Model of an ion on its second red and first blue sidebands with a Stark term: third level of a sector

A doublet (σz = ±1, σ₊ = σ₋† = |↑⟩⟨↓|) couples to an untruncated oscillator a. In units of a's quantum,
H = a†a + 0.5σz − 0.25σz a†a + 0.6(a²σ₊ + a†²σ₋) + (a†σ₊ + aσ₋).
Enclose the third-lowest eigenvalue E among the states that H connects to |0,↓⟩ (no quanta).

Bounds are rounded outwards (lower ones down, upper ones up). Gaps come from the printed numbers.

a²σ₊ annihilates |0,↓⟩, and a†σ₊ and a†²σ₋ alternately generate |0,↓⟩, |1,↑⟩, |3,↓⟩, |4,↑⟩, |6,↓⟩, …. In this chain d(n) = ⟨n|H|n⟩ and β(n) = ⟨n−1|H|n⟩², counting sites from 0.
|3j,↓⟩: d(2j) = 3j − 0.5 + 0.25(3j) = 3.75j − 0.5, β(2j) = 0.36(3j)(3j−1).
|3j+1,↑⟩: d(2j+1) = (3j+1) + 0.5 − 0.25(3j+1) = 2.25j + 1.25, β(2j+1) = 3j+1.
Thus d = −0.5, 1.25, 3.25, 3.5, 7, 5.75, 10.75, 8, … and β = 0, 1, 2.16, 4, 10.8, 7, 25.92, 10, ….

For any weight q > 0, a link can lower the energy by at most qψ(n)² + (β/q)ψ(n−1)², by a completed square. So H ≥ diag R, with R(n) = d(n) − q(n) − β(n+1)/q(n+1) and q(0) = 0. For the tail, q(2j) = 0.8(3j) and q(2j+1) = 0.2(3j+1) give
R(2j) = 3.75j − 0.5 − 0.8(3j) − 5 = 1.35j − 5.5,
R(2j+1) = 2.25j + 1.25 − 0.2(3j+1) − 0.45(3j+2) = 0.3j + 0.15.
Beyond site 16, R(n) ≥ R(17) = 2.55 ≥ x = 0.818, so there the pivots of H − x, eliminated inwards by p(n) = d(n) − x − β(n+1)/p(n+1), are at least q(n). From q(17) = 5, rounding down:
p(16): 28.682 − 25/5 → 23.682
p(15): 16.182 − 198.72/23.682 → 7.79
p(14): 24.932 − 22/7.79 → 22.107
p(13): 13.932 − 151.2/22.107 → 7.092
p(12): 21.182 − 19/7.092 → 18.502
p(11): 11.682 − 110.16/18.502 → 5.728
p(10): 17.432 − 16/5.728 → 14.638
p(9): 9.432 − 75.6/14.638 → 4.267
p(8): 13.682 − 13/4.267 → 10.635
p(7): 7.182 − 47.52/10.635 → 2.713
p(6): 9.932 − 10/2.713 → 6.246
p(5): 4.932 − 25.92/6.246 → 0.782
p(4): 6.182 − 7/0.782 → −2.77
p(3): 2.682 + 10.8/2.77 → 6.58
p(2): 2.432 − 4/6.58 → 1.824
p(1): 0.432 − 2.16/1.824 → −0.753
p(0): −1.318 + 1/0.753 → 0.01
With two negative pivots, Sylvester's law of inertia allows at most two levels below x, so E ≥ 0.818.

Cutting the chain after site 16 can only raise each level (Ritz). At x = 0.821, rounding up:
p(16): 28.679 → 28.679
p(15): 16.179 − 198.72/28.679 → 9.25
p(14): 24.929 − 22/9.25 → 22.551
p(13): 13.929 − 151.2/22.551 → 7.225
p(12): 21.179 − 19/7.225 → 18.55
p(11): 11.679 − 110.16/18.55 → 5.741
p(10): 17.429 − 16/5.741 → 14.643
p(9): 9.429 − 75.6/14.643 → 4.267
p(8): 13.679 − 13/4.267 → 10.633
p(7): 7.179 − 47.52/10.633 → 2.71
p(6): 9.929 − 10/2.71 → 6.239
p(5): 4.929 − 25.92/6.239 → 0.775
p(4): 6.179 − 7/0.775 → −2.853
p(3): 2.679 + 10.8/2.853 → 6.465
p(2): 2.429 − 4/6.465 → 1.811
p(1): 0.429 − 2.16/1.811 → −0.763
p(0): −1.321 + 1/0.763 → −0.01
Three are negative, so E < 0.821.

Likewise, with more digits and enough sites to converge, for levels 1 to 4:
level | uncoupled | lower | upper
1 | −0.5 | −1.1098 | −1.1097
2 | 1.25 | −0.1569 | −0.1568
3 | 3.25 | 0.8194 | 0.8195
4 | 3.5 | 1.5812 | 1.5813
Levels 3 and 4 stay at least 0.761 apart.

Levels 2 to 4 have the mean spacing D ≈ 0.869. Each row is a separate certificate, whose pivots keep more digits than the worked ones.
last site kept | lower (pivots) | upper (chain cut there) | gap/D | time
2 | −2.80 (tail) | 4.08 | 7.9 | 2 ms
5 | −1.45 (tail) | 1.47 | 3.4 | 2 ms
8 | 0.61 | 0.95 | 0.39 | 3 ms
13 | 0.8157 | 0.8223 | 0.0076 | 3 ms
17 | 0.819426 | 0.819486 | 6.9e-5 | 4 ms
22 | 0.819459336 | 0.819459364 | 3.2e-8 | 4 ms
(tail): set by the least R further out.

The uncertified eigenvector's largest weights are 18% on |1,↑⟩, 17% on |7,↑⟩ and 16% on |10,↑⟩, with ⟨a†a⟩ ≈ 6.27 and ⟨σz⟩ ≈ 0.139.